A few dressed operators in place of all of T1 and T2: 9 electrons in 8 orbitals of H₃C···Cl···SiH₃ with Cl 1.88 Å from C and 3.33 Å from Si

The reacting complex H₃C···Cl···SiH₃, with Cl 1.88 Å from C and 3.33 Å from Si, in a straight line. Bond lengths in Å: C–H3, C–H5 1.08. We keep 9 electrons in 8 localized ROHF/cc-pVDZ orbitals of the doublet, and freeze the other 34. Filled in the mean field: 1 = σ(C–H5), 2 = σ(C–H3), 3 = σ(Cl–C), 4 = p(Cl). Half filled: 5 = sp(Si). Empty: 6 = σ*(Cl–C), 7 = σ*(C–H3), 8 = σ*(C–H5).

H = Σ h_pq E_pq + ½ Σ (pq|rs)(E_pq E_rs − δ_qr E_ps), where E_pq = a_p†a_q + b_p†b_q, and a and b annihilate up and down electrons. Our bounds are for this finite model, defined by these rounded integrals, with h_pq = h_qp, (pq|rs) = (qp|rs) = (rs|pq) and all others zero. Repulsion integrals under 15 were replaced by their mean field. All energies are in millihartree.
h11 = −3521, h22 = −3515, h33 = −3686, h44 = −2908, h55 = −1486, h66 = −3109, h77 = −2614, h88 = −2619, h12 = −153, h13 = −104, h14 = −37, h15 = −1, h16 = 91, h17 = −58, h18 = −361, h23 = −104, h24 = 19, h25 = −1, h26 = 91, h27 = −363, h28 = −58, h35 = −112, h36 = 189, h37 = −49, h38 = −49, h48 = −15, h56 = 244, h57 = −1, h58 = −1, h67 = −30, h68 = −30, h78 = 25
(11|11) = 707, (11|22) = 413, (11|33) = 357, (11|44) = 231, (11|55) = 114, (11|66) = 410, (11|77) = 416, (11|88) = 636, (22|22) = 707, (22|33) = 357, (22|44) = 228, (22|55) = 114, (22|66) = 410, (22|77) = 636, (22|88) = 416, (33|33) = 584, (33|44) = 425, (33|55) = 162, (33|66) = 509, (33|77) = 354, (33|88) = 354, (44|44) = 525, (44|55) = 191, (44|66) = 372, (44|77) = 226, (44|88) = 229, (55|55) = 412, (55|66) = 162, (55|77) = 113, (55|88) = 113, (66|66) = 518, (66|77) = 408, (66|88) = 408, (77|77) = 627, (77|88) = 417, (88|88) = 627
(12|12) = 17, (16|16) = 24, (17|17) = 20, (18|18) = 152, (26|26) = 24, (27|27) = 152, (28|28) = 20, (34|34) = 28, (36|36) = 130, (46|46) = 16, (67|67) = 22, (68|68) = 22, (78|78) = 20
(11|12) = 19, (11|27) = 94, (11|28) = 29, (11|35) = 26, (11|36) = −106, (11|38) = 24, (11|48) = 16, (11|56) = −36, (11|67) = 27, (22|12) = 19, (22|17) = 29, (22|18) = 94, (22|35) = 26, (22|36) = −106, (22|37) = 24, (22|56) = −36, (22|68) = 27, (33|13) = 23, (33|16) = −28, (33|18) = 70, (33|23) = 23, (33|26) = −28, (33|27) = 70, (33|35) = 28, (33|56) = −34, (33|78) = −18, (44|16) = −17, (44|18) = 24, (44|26) = −17, (44|27) = 25, (44|36) = 97, (44|48) = −16, (44|56) = −15, (55|35) = −20, (55|36) = 27, (55|56) = 30, (66|13) = 17, (66|16) = −18, (66|18) = 95, (66|23) = 17, (66|26) = −18, (66|27) = 95, (66|35) = 27, (66|36) = −48, (66|56) = −38, (66|78) = −16, (77|17) = 21, (77|18) = 97, (77|35) = 26, (77|36) = −106, (77|37) = 19, (77|56) = −36, (77|68) = 21, (88|27) = 97, (88|28) = 21, (88|35) = 26, (88|36) = −106, (88|38) = 19, (88|48) = 17, (88|56) = −36, (88|67) = 21
(12|17) = 16, (12|28) = 16, (13|16) = −16, (16|68) = 20, (17|78) = 17, (18|27) = 40, (18|36) = −40, (23|26) = −16, (26|67) = 20, (27|36) = −40, (28|78) = 17, (34|46) = 19

Can we bound the energy E of the lowest doublet to within 0.7 with a few well-chosen sums of cubic operators? The variational 2-RDM (two-electron reduced density matrix) lower bound, or bootstrap, is a semidefinite program. Its unknowns are the one- and two-body moments (expectation values), and it minimizes ⟨H⟩ under conditions that the true state meets. The moments that it finds, the minimizer, need not be those of any state. They can be taken real, and averaged over spin rotations. For an open shell, averaging over rotations makes the program smaller but the bound weaker. We start with the sum rules ⟨N⟩ = 9, ⟨E_pq N⟩ = 9⟨E_pq⟩ and ⟨S²⟩ = ¾, and with ⟨O†O⟩ ≥ 0 for every O that removes two electrons (the P condition), adds two (Q) or moves one (G). The three-index conditions T1 and T2 are large, so we impose them only on a few chosen operators, such as eigenvectors of their matrices at the current minimizer. Each can give a separate inequality, or a row of a small matrix, which covers their combinations too. At each step we try further conditions, shortlist them by their results, and from that list keep the cheapest that meets the target, or else the cheapest that gains at least three quarters as much as the best.

For orbital 1, say, α1 = a1†a1, β1 = b1†b1, α1′ = 1 − α1, n1 = E11, m1 = 2 − n1, q1 = n1 − 1, S1 is its spin, and z1, s1 and d1 project on zero, single and double occupation. A configuration lists the number of electrons in each orbital. The upper bound comes from a truncated configuration-interaction (CI) trial state, here multireference CISD (up to two electrons moved from 22221000 or 22021200), at −17155.59. Its main configurations, with their weights rounded down, are 22221000 97.0%, 22021200 1.0%, 20221020 0.70%, 02221002 0.70%, 21121110 0.12%, 12121101 0.12%. We build several such states with the help of full CI, which is affordable here, and pick one with a small error. Full CI also guides the search, by showing how much is left to gain. Numbers are computed in floating point unless they are called proved. Proved bounds are rounded outwards. Unproved energies and gains can be off by 1 in their last digit, as we round them so that they add up. Working uses the printed numbers, an expectation value given without working uses the unrounded moments, and a 0 may be a small number rounded.

Step 1. P, Q and G give −17158.83, which leaves a gap of 3.24. We show a few of the moments, rounded, in units of 10⁻⁴. We mostly pick ones that differ a lot from the trial state's, or that a test below depends on.
moment | meaning | trial state | minimizer
m3n6 | holes in σ(Cl–C) times electrons in σ*(Cl–C) | 443 | 498
S1·S5 | spin correlation of σ(C–H5) and sp(Si) | 0 | 43
S2·S5 | spin correlation of σ(C–H3) and sp(Si) | 0 | 43
S5·S6 | spin correlation of sp(Si) and σ*(Cl–C) | 0 | −176
S5·S7 | spin correlation of sp(Si) and σ*(C–H3) | 0 | 37
E65 | an electron from sp(Si) to σ*(Cl–C) | −67 | −107
E81² | a pair from σ(C–H5) to σ*(C–H5) | −1676 | −1754
Against the trial state, the minimizer changes the terms of H that move no electrons by +6.4. Among the others, it saves most on moving an electron from sp(Si) to σ*(Cl–C) (−1.2), then a pair from σ(C–H5) to σ*(C–H5) (−1.2), then a pair from σ(C–H3) to σ*(C–H3) (−1.2).

Erdahl's T1 condition is ⟨O†O + OO†⟩ ≥ 0 for any sum O of products of three annihilators. The three-body terms cancel. T2 is like T1, but for products of a creator followed by two annihilators.
We count one eigenvector for each spin multiplet, and mark the quartets with a star. T1's lowest eigenvalues are −63, −63, −60, −48*, −40, −37, −32, −32, −28, −28, −24, −20, −19, −18. T2's lowest eigenvalues are −109*, −66, −64, −63, −61, −58, −58, −52, −51*, −49, −48, −46, −45, −44. The lowest eigenvector of T2 begins 0.99 a6†b6b5 − 0.08 a3†b5b3 + 0.06 a6†b6b3 − 0.04 a6†b8b5 − 0.04 a6†b7b5. These terms carry 99% of its weight, and on their own give ⟨O†O + OO†⟩ = −107.

To find the numbered tests, we scan thousands of simple three-index inequalities at the minimizer, and pick a few that it breaks, favouring short ones with a large estimated gain.

(1) This tests the spins and occupations of σ(Cl–C), sp(Si) and σ*(Cl–C) with the T1 operators u = a3a5b6, v = a3b5a6 and w = b3a5a6, writing (u,v) for ⟨u†v + vu†⟩.
(u,u) = ⟨α3α5β6 + α3′α5′β6′⟩ = ⟨¼ m3 + ¼ n6 − ¼ m3q5 − ¼ m3n6 + ¼ q5n6 + ⅓ S3·S5 − ⅓ S3·S6 − ⅓ S5·S6⟩ = ¼(263) + ¼(281) − ¼(22) − ¼(498) + ¼(16) + ⅓(19) − ⅓(−17) − ⅓(−176) ≈ 81
(v,v) = ⟨α3β5α6 + α3′β5′α6′⟩ = ⟨¼ m3 + ¼ n6 − ¼ m3q5 − ¼ m3n6 + ¼ q5n6 − ⅓ S3·S5 + ⅓ S3·S6 − ⅓ S5·S6⟩ = ¼(263) + ¼(281) − ¼(22) − ¼(498) + ¼(16) − ⅓(19) + ⅓(−17) − ⅓(−176) ≈ 57
(w,w) = ⟨β3α5α6 + β3′α5′α6′⟩ = ⟨¼ m3 + ¼ n6 − ¼ m3q5 − ¼ m3n6 + ¼ q5n6 − ⅓ S3·S5 − ⅓ S3·S6 + ⅓ S5·S6⟩ = ¼(263) + ¼(281) − ¼(22) − ¼(498) + ¼(16) − ⅓(19) − ⅓(−17) + ⅓(−176) ≈ −49, which is already impossible
(u,v) = ⟨−a5†b6†b5a6⟩ = ⟨⅔ S5·S6⟩ = ⅔(−176) ≈ −117
(u,w) = ⟨−a3†b6†b3a6⟩ = ⟨⅔ S3·S6⟩ = ⅔(−17) ≈ −11.3
(v,w) = ⟨−a3†b5†b3a5⟩ = ⟨⅔ S3·S5⟩ = ⅔(19) ≈ 12.7
For O = u + v + w, (O,O) = 81 + 57 + (−49) + 2(−117) + 2(−11.3) + 2(12.7) ≈ −142, which is impossible. The trial state gives 10.

T2′ extends T2 by letting each of its two squares add its own single annihilators, on any of the same orbitals, to O. Three sets in braces give the orbitals for each of O's three factors. Eigenvectors halfway to the trial state are taken at the mean of its moments and the minimizer's.
A condition's cost is its number of Lagrange multipliers: one for an equation or inequality, and r(r + 1)/2 for each spin block with r rows, which makes 6304 for P, Q and G. Its gain is the rise in the bound when we add it and solve again.
To search for good orbitals for a type of condition, we estimate the gains of many choices, solve with up to three of the most promising, and list the best. Other candidates may just take the orbitals of a numbered test. In all we solve with 12 conditions, and list 11.
condition | cost | gain
lowest T1 eigenvector | 1 | 0.05
T1 on {3}{5}{6} | 4 | 0.26
12 lowest T1 eigenvectors as separate inequalities | 12 | 0.40
12 lowest T2 eigenvectors as separate inequalities | 12 | 0.38
24 lowest T2 eigenvectors as separate inequalities | 24 | 0.42
12 lowest T2 eigenvectors as one matrix | 58 | 0.47
12 lowest T2 eigenvectors halfway to the trial state as one matrix | 58 | 0.61
12 lowest T1 eigenvectors as one matrix | 67 | 0.58
24 lowest T1 eigenvectors as one matrix | 237 | 0.94
T2′ on the commutators [H, a_p] | 300 | 0.00
T1 on {5}{2,3,8}{1,4,5,6,7} | 456 | 0.40
We keep the 24 lowest T1 eigenvectors as one matrix, and the gap falls to 2.30.

Step 2.
moment | meaning | trial state | minimizer
s5 | sp(Si) singly occupied | 9999 | 9985
m3n6 | holes in σ(Cl–C) times electrons in σ*(Cl–C) | 443 | 477
S5·S6 | spin correlation of sp(Si) and σ*(Cl–C) | 0 | −10
E65 | an electron from sp(Si) to σ*(Cl–C) | −67 | −105
E81² | a pair from σ(C–H5) to σ*(C–H5) | −1676 | −1749

T1's lowest eigenvalues are −29, −27, −26, −16, −14, −14, −12, −11, −9.7, −9.3, −9.0, −8.8*, −8.4, −8.3*. T2's lowest eigenvalues are −40, −36, −33, −31, −28, −27, −27, −23, −23, −22, −20, −20*, −19, −19*. The lowest eigenvector of T2 begins 0.51 a6†b6a5 + 0.27 b6†b6b5 − 0.24 a6†a6b5 − 0.20 a3†a5b3 + 0.18 a6†b5a5. These terms carry 46% of its weight, and on their own give ⟨O†O + OO†⟩ = 3, so the small terms are what makes it negative.

(2) This tests the amplitude for moving an electron from sp(Si) to σ*(Cl–C) with the T1 operators u = a3a5b5, v = a3b5a6 and w = a3a6b6.
(u,u) = ⟨α3α5β5 + α3′α5′β5′⟩ = ⟨½ + ½ q5 − ½ s5 − ½ m3q5⟩ = 5000 + ½(6) − ½(9985) − ½(3) = 9
(v,v) = ⟨α3β5α6 + α3′β5′α6′⟩ = ⟨¼ m3 + ¼ n6 − ¼ m3q5 − ¼ m3n6 + ¼ q5n6 − ⅓ S3·S5 + ⅓ S3·S6 − ⅓ S5·S6⟩ = ¼(254) + ¼(268) − ¼(3) − ¼(477) + ¼(−2) − ⅓(−5) + ⅓(−19) − ⅓(−10) ≈ 8.7
(w,w) = ⟨α3α6β6 + α3′α6′β6′⟩ = ⟨½ m3 + d6 − ½ m3n6⟩ = ½(254) + 123 − ½(477) = 11.5
(u,v) = ⟨a6†a5α3′ − a6†a5β5⟩ = ⟨−½ E65 + ½ E65m5 + ⅙ E65m3 + ⅙ E63E35⟩ = −½(−105) + ½(−68) + ⅙(−17) + ⅙(−8) ≈ 14.3
(u,w) = ⟨a6†b6†b5a5⟩ = ⟨½ E65²⟩ = ½(−2) = −1
(v,w) = ⟨b6†b5α3′ − b6†b5α6⟩ = ⟨−½ E65n6 + ⅓ E65m3 − ⅙ E63E35⟩ = −½(5) + ⅓(−17) − ⅙(−8) ≈ −6.8
For O = 2u − 2v − w, (O,O) = 4(9) + 4(8.7) + 11.5 − 8(14.3) − 4(−1) + 4(−6.8) ≈ −55, which is impossible. The trial state gives 20.

We solve with 11 conditions, and list 10.
condition | cost | gain
lowest T1 eigenvector | 1 | 0.02
(2) with any coefficients | 6 | 0.04
12 lowest T1 eigenvectors as separate inequalities | 12 | 0.16
12 lowest T2 eigenvectors as separate inequalities | 12 | 0.07
12 lowest T2 eigenvectors halfway to the trial state as one matrix | 58 | 0.28
12 lowest T1 eigenvectors as one matrix | 67 | 0.24
12 lowest T2 eigenvectors as one matrix | 67 | 0.19
T1 on {7}{1,2,6,8}{1,2,6,8} | 157 | 0.21
24 lowest T2 eigenvectors as one matrix | 256 | 0.29
12 lowest T1 eigenvectors in one matrix with those kept | 538 | 0.41
We keep the 12 lowest T1 eigenvectors in one matrix with those kept, and the gap falls to 1.89.

Step 3.
moment | meaning | trial state | minimizer
d6 | σ*(Cl–C) doubly occupied | 111 | 119
s5 | sp(Si) singly occupied | 9999 | 9988
S5·S6 | spin correlation of sp(Si) and σ*(Cl–C) | 0 | −11
E72² | a pair from σ(C–H3) to σ*(C–H3) | −1677 | −1749
E81² | a pair from σ(C–H5) to σ*(C–H5) | −1676 | −1747

T1's lowest eigenvalues are −12, −11, −9.1, −7.2, −6.3, −6.2, −5.9*, −5.2, −4.9, −4.6, −4.3, −4.2, −3.7, −3.6. T2's lowest eigenvalues are −20, −17, −16, −13, −13, −13, −12, −12, −11*, −11, −11, −10, −9.9, −9.6. The lowest eigenvector of T2 begins 0.32 b8†b6b3 + 0.31 a6†b6a5 + 0.30 b7†b6b3 − 0.23 a3†a5b3 + 0.22 b6†b6b5. These terms carry 39% of its weight, and on their own give ⟨O†O + OO†⟩ = 6.

(3) This tests the spins and occupations of σ(Cl–C), sp(Si) and σ*(Cl–C) with the T2 operators u = b3†a3a5 and v = b6†a5a6.
(u,u) = ⟨α3β3′α5 + α3′β3α5′⟩ = ⟨½ m3 − z3 + ⅔ S3·S5⟩ = ½(248) − 108 + ⅔(−2) ≈ 14.7
(v,v) = ⟨α5α6β6′ + α5′α6′β6⟩ = ⟨½ n6 − d6 + ⅔ S5·S6⟩ = ½(264) − 119 + ⅔(−11) ≈ 5.7
(u,v) = ⟨a3†b6†b3a6⟩ = ⟨−⅔ S3·S6⟩ = −⅔(−20) ≈ 13.3
For O = u − v, (O,O) = 14.7 + 5.7 − 2(13.3) = −6.2, which is impossible. The trial state gives 1.6. Mixing in 6.2/7.8 ≈ 79% of the trial state would repair it, so alone it can close at most that much of the gap.

We solve with 12 conditions, and list 11.
condition | cost | gain
(3) alone | 1 | 0.02
12 lowest T1 eigenvectors as separate inequalities | 12 | 0.12
12 lowest T2 eigenvectors as separate inequalities | 12 | 0.13
12 lowest T1 eigenvectors as one matrix | 67 | 0.22
12 lowest T2 eigenvectors as one matrix | 67 | 0.17
12 lowest T2 eigenvectors halfway to the trial state as one matrix | 67 | 0.29
24 lowest T1 eigenvectors as one matrix | 220 | 0.35
24 lowest T2 eigenvectors as one matrix | 237 | 0.24
T1 on {1,2}{1,2,8}{6,7,8} | 281 | 0.06
T2′ on the commutators [H, a_p] | 300 | 0.00
12 lowest T1 eigenvectors in one matrix with those kept | 961 | 0.44
We keep the 24 lowest T1 eigenvectors as one matrix, and the gap falls to 1.54.

Step 4. The unit is now 10⁻⁵.
moment | meaning | trial state | minimizer
d6 | σ*(Cl–C) doubly occupied | 1107 | 1173
s5 | sp(Si) singly occupied | 99990 | 99895
S5·S6 | spin correlation of sp(Si) and σ*(Cl–C) | 0 | −124
E72² | a pair from σ(C–H3) to σ*(C–H3) | −16772 | −17391
E81² | a pair from σ(C–H5) to σ*(C–H5) | −16764 | −17368
Against the trial state, the minimizer changes the terms of H that move no electrons by +3.12. Among the others, it saves most on moving a pair from σ(C–H3) to σ*(C–H3) (−0.94), then a pair from σ(C–H5) to σ*(C–H5) (−0.92), then two electrons from σ(C–H5) and σ(C–H3) to σ*(C–H3) and σ*(C–H5) (−0.49).

T1's lowest eigenvalues are −88, −75, −66, −62, −55, −52, −51*, −48, −45, −43*, −43, −37, −37, −33. T2's lowest eigenvalues are −153, −144, −140, −124, −118, −107, −104, −97, −96, −89, −86, −84, −83, −81. The lowest eigenvector of T2 begins 0.34 a6†b5a5 + 0.25 a6†b6a5 − 0.23 b5†b7b2 − 0.21 b6†b7b2 + 0.19 a2†a5b2. These terms carry 31% of its weight, and on their own give ⟨O†O + OO†⟩ = 1.

(4) This tests the spins and occupations of σ(Cl–C), sp(Si) and σ*(Cl–C) with the T2 operators u = b6†a5a6, v = b3†a3a5 and w = b2†a2a6.
(u,u) = ⟨α5α6β6′ + α5′α6′β6⟩ = ⟨½ n6 − d6 + ⅔ S5·S6⟩ = ½(2617) − 1173 + ⅔(−124) ≈ 53
(v,v) = ⟨α3β3′α5 + α3′β3α5′⟩ = ⟨½ m3 − z3 + ⅔ S3·S5⟩ = ½(2459) − 1070 + ⅔(13) ≈ 168
(w,w) = ⟨α2β2′α6 + α2′β2α6′⟩ = ⟨½ m2 − z2 + ⅔ S2·S6⟩ = ½(1863) − 796 + ⅔(10) ≈ 142
(u,v) = ⟨a3†b6†b3a6⟩ = ⟨−⅔ S3·S6⟩ = −⅔(−202) ≈ 135
(u,w) = ⟨−a2†b6†b2a5⟩ = ⟨⅙ E65m2 − ⅓ E62E25⟩ = ⅙(−148) − ⅓(−128) = 18
(v,w) = 0
For O = 7u − 5v − w, (O,O) = 49(53) + 25(168) + 142 − 70(135) − 14(18) + 10(0) = −2763, which is impossible. The trial state gives 1160.

We solve with 11 conditions, and list 10.
condition | cost | gain
(4) with any coefficients | 6 | 0.01
12 lowest T1 eigenvectors as separate inequalities | 12 | 0.05
12 lowest T2 eigenvectors as separate inequalities | 12 | 0.06
24 lowest T2 eigenvectors as separate inequalities | 24 | 0.07
12 lowest T1 eigenvectors as one matrix | 58 | 0.07
12 lowest T1 eigenvectors halfway to the trial state as one matrix | 58 | 0.18
12 lowest T2 eigenvectors halfway to the trial state as one matrix | 67 | 0.18
12 lowest T2 eigenvectors as one matrix | 78 | 0.09
T1 on {1,2}{7,8}{5,6,8} | 308 | 0.06
12 lowest T1 eigenvectors in one matrix with those kept | 2008 | 0.33
We keep the 12 lowest T1 eigenvectors in one matrix with those kept, and the gap falls to 1.21.

Step 5. The unit is now 10⁻⁴.
moment | meaning | trial state | minimizer
d6 | σ*(Cl–C) doubly occupied | 111 | 115
s5 | sp(Si) singly occupied | 9999 | 9991
S5·S6 | spin correlation of sp(Si) and σ*(Cl–C) | 0 | −7
E72² | a pair from σ(C–H3) to σ*(C–H3) | −1677 | −1733
E81² | a pair from σ(C–H5) to σ*(C–H5) | −1676 | −1732

T1's lowest eigenvalues are −3.3, −2.7, −2.5, −2.0*, −2.0, −1.8, −1.8, −1.8*, −1.6*, −1.6, −1.5, −1.4, −1.2, −1.2. T2's lowest eigenvalues are −9.2, −8.9, −8.5, −7.6, −6.7, −5.8, −5.6, −5.4, −5.2, −5.0, −4.7, −4.3, −4.3, −4.3. The lowest eigenvector of T2 begins 0.33 a6†b6a5 + 0.31 a6†b5a5 − 0.29 a3†a5b3 + 0.22 a5†b6a5 + 0.21 b5†b6b5. These terms carry 38% of its weight, and on their own give ⟨O†O + OO†⟩ = 456.

(5) This tests the spins and occupations of σ(Cl–C), sp(Si) and σ*(Cl–C) with the T2 operators u = b6†a5a6, v = b3†a3a5 and w = b3†a1a4.
(u,u) = ⟨α5α6β6′ + α5′α6′β6⟩ = ⟨½ n6 − d6 + ⅔ S5·S6⟩ = ½(258) − 115 + ⅔(−7) ≈ 9.3
(v,v) = ⟨α3β3′α5 + α3′β3α5′⟩ = ⟨½ m3 − z3 + ⅔ S3·S5⟩ = ½(242) − 106 + ⅔(0) = 15
(w,w) = ⟨α1β3′α4 + α1′β3α4′⟩ = ⟨½ m3 − ¼ m1m3 + ¼ m1m4 − ¼ m3m4 + ⅓ S1·S3 + ⅓ S1·S4 + ⅓ S3·S4⟩ = ½(242) − ¼(24) + ¼(11) − ¼(0) + ⅓(0) + ⅓(0) + ⅓(0) ≈ 118
(u,v) = ⟨a3†b6†b3a6⟩ = ⟨−⅔ S3·S6⟩ = −⅔(−20) ≈ 13.3
(u,w) = 0
(v,w) = ⟨a3†a5†a4a1⟩ = ⟨⅙ E31E54 − ⅙ E51E34⟩ = ⅙(12) − ⅙(−12) = 4
For O = 20u − 16v + w, (O,O) = 400(9.3) + 256(15) + 118 − 640(13.3) + 40(0) − 32(4) = −962, which is impossible. The trial state gives 807.

We solve with 11 conditions, and list 10.
condition | cost | gain
(5) with any coefficients | 6 | 0.01
12 lowest T1 eigenvectors as separate inequalities | 12 | 0.03
12 lowest T2 eigenvectors as separate inequalities | 12 | 0.06
24 lowest T1 eigenvectors as separate inequalities | 24 | 0.03
24 lowest T2 eigenvectors as separate inequalities | 24 | 0.06
12 lowest T1 eigenvectors as one matrix | 51 | 0.04
12 lowest T2 eigenvectors halfway to the trial state as one matrix | 67 | 0.14
12 lowest T2 eigenvectors as one matrix | 78 | 0.09
T1 on {5,6}{7,8}{1,2,3} | 378 | 0.01
12 lowest T1 eigenvectors in one matrix with those kept | 2647 | 0.10
We keep the 12 lowest T2 eigenvectors halfway to the trial state as one matrix, and the gap falls to 1.07.

Step 6. The unit is now 10⁻⁵.
moment | meaning | trial state | minimizer
d6 | σ*(Cl–C) doubly occupied | 1107 | 1139
m1m2 | holes in σ(C–H5) times holes in σ(C–H3) | 113 | 263
S5·S6 | spin correlation of sp(Si) and σ*(Cl–C) | 0 | −64
E72² | a pair from σ(C–H3) to σ*(C–H3) | −16772 | −17326
E81² | a pair from σ(C–H5) to σ*(C–H5) | −16764 | −17310

T1's lowest eigenvalues are −23, −22*, −21, −17, −16, −14*, −14, −13, −12, −11, −9.9, −9.3*, −9.0, −7.6. T2's lowest eigenvalues are −52, −46, −44, −42, −42, −39, −39, −37, −35, −34, −32, −31, −29, −29*. The lowest eigenvector of T2 begins 0.30 a3†a5b3 + 0.27 b6†b6b3 − 0.27 a6†b6a5 − 0.26 a6†b5a5 + 0.19 a6†a6b3. These terms carry 34% of its weight, and on their own give ⟨O†O + OO†⟩ = 246.

(6) This tests the spins and occupations of σ(Cl–C), sp(Si) and σ*(Cl–C) with the T2 operators u = b6†a5a6, v = b3†a3a5 and w = b6†a6a8.
(u,u) = ⟨α5α6β6′ + α5′α6′β6⟩ = ⟨½ n6 − d6 + ⅔ S5·S6⟩ = ½(2566) − 1139 + ⅔(−64) ≈ 101
(v,v) = ⟨α3β3′α5 + α3′β3α5′⟩ = ⟨½ m3 − z3 + ⅔ S3·S5⟩ = ½(2412) − 1054 + ⅔(6) = 156
(w,w) = ⟨α6β6′α8 + α6′β6α8′⟩ = ⟨½ n6 − d6 + ⅔ S6·S8⟩ = ½(2566) − 1139 + ⅔(2) ≈ 145
(u,v) = ⟨a3†b6†b3a6⟩ = ⟨−⅔ S3·S6⟩ = −⅔(−202) ≈ 135
(u,w) = ⟨−a8†a5α6 + a8†a5β6⟩ = ⟨⅙ E85n6 + ⅓ E65E86⟩ = ⅙(42) + ⅓(−67) ≈ −15.3
(v,w) = 0
For O = 8u − 7v + w, (O,O) = 64(101) + 49(156) + 145 − 112(135) + 16(−15.3) − 14(0) ≈ −1112, which is impossible. The trial state gives 1125.

We solve with 11 conditions, and list 10.
condition | cost | gain
(6) with any coefficients | 6 | 0.00
12 lowest T1 eigenvectors as separate inequalities | 12 | 0.03
12 lowest T2 eigenvectors as separate inequalities | 12 | 0.03
12 lowest T1 eigenvectors as one matrix | 51 | 0.04
12 lowest T1 eigenvectors halfway to the trial state as one matrix | 58 | 0.07
12 lowest T2 eigenvectors halfway to the trial state as one matrix | 58 | 0.06
12 lowest T2 eigenvectors as one matrix | 78 | 0.05
T1 on {7,8}{1,2,6}{1,2,6} | 192 | 0.03
12 lowest T2 eigenvectors in one matrix with those kept | 277 | 0.07
12 lowest T1 eigenvectors in one matrix with those kept | 2647 | 0.09
We keep the 12 lowest T1 eigenvectors halfway to the trial state as one matrix, and the gap falls to 1.00.

We stop here, at our limit of six steps.

These six additions cost 3128, and fall short of the target. Leaving out each addition in turn would lose 0.00, 0.00, 0.00, 0.20, 0.15 and 0.07. For comparison, P, Q and G would leave 0.98 with all of T1 at a cost of 15792, or 0.46 with all of T2′ at a cost of 164856.

For the member of the multiplet with Sz = S, which S₊ annihilates, instead of the average over rotations, P, Q and G alone would cost 18200 and leave an energy gap of 2.49.

For the conditions that we kept, the Lagrange multipliers write H as a constant plus terms with nonnegative expectation values (a sum-of-squares certificate, too long to print). Rounding them and the trial state, checking in exact arithmetic and rounding the result outwards proves −17156.60 ≤ E ≤ −17155.59.
Evaluating the certificate in the trial state shows where the remaining gap is, rounded so as to add up: 0.04 in P, 0.08 in Q, 0.62 in G, 0.18 in step 4's addition, 0.05 in step 5's addition and 0.03 in step 6's addition. The other conditions have under 0.01 each. Full CI gives −17156.01, so 0.42 of the gap is the trial state's own error.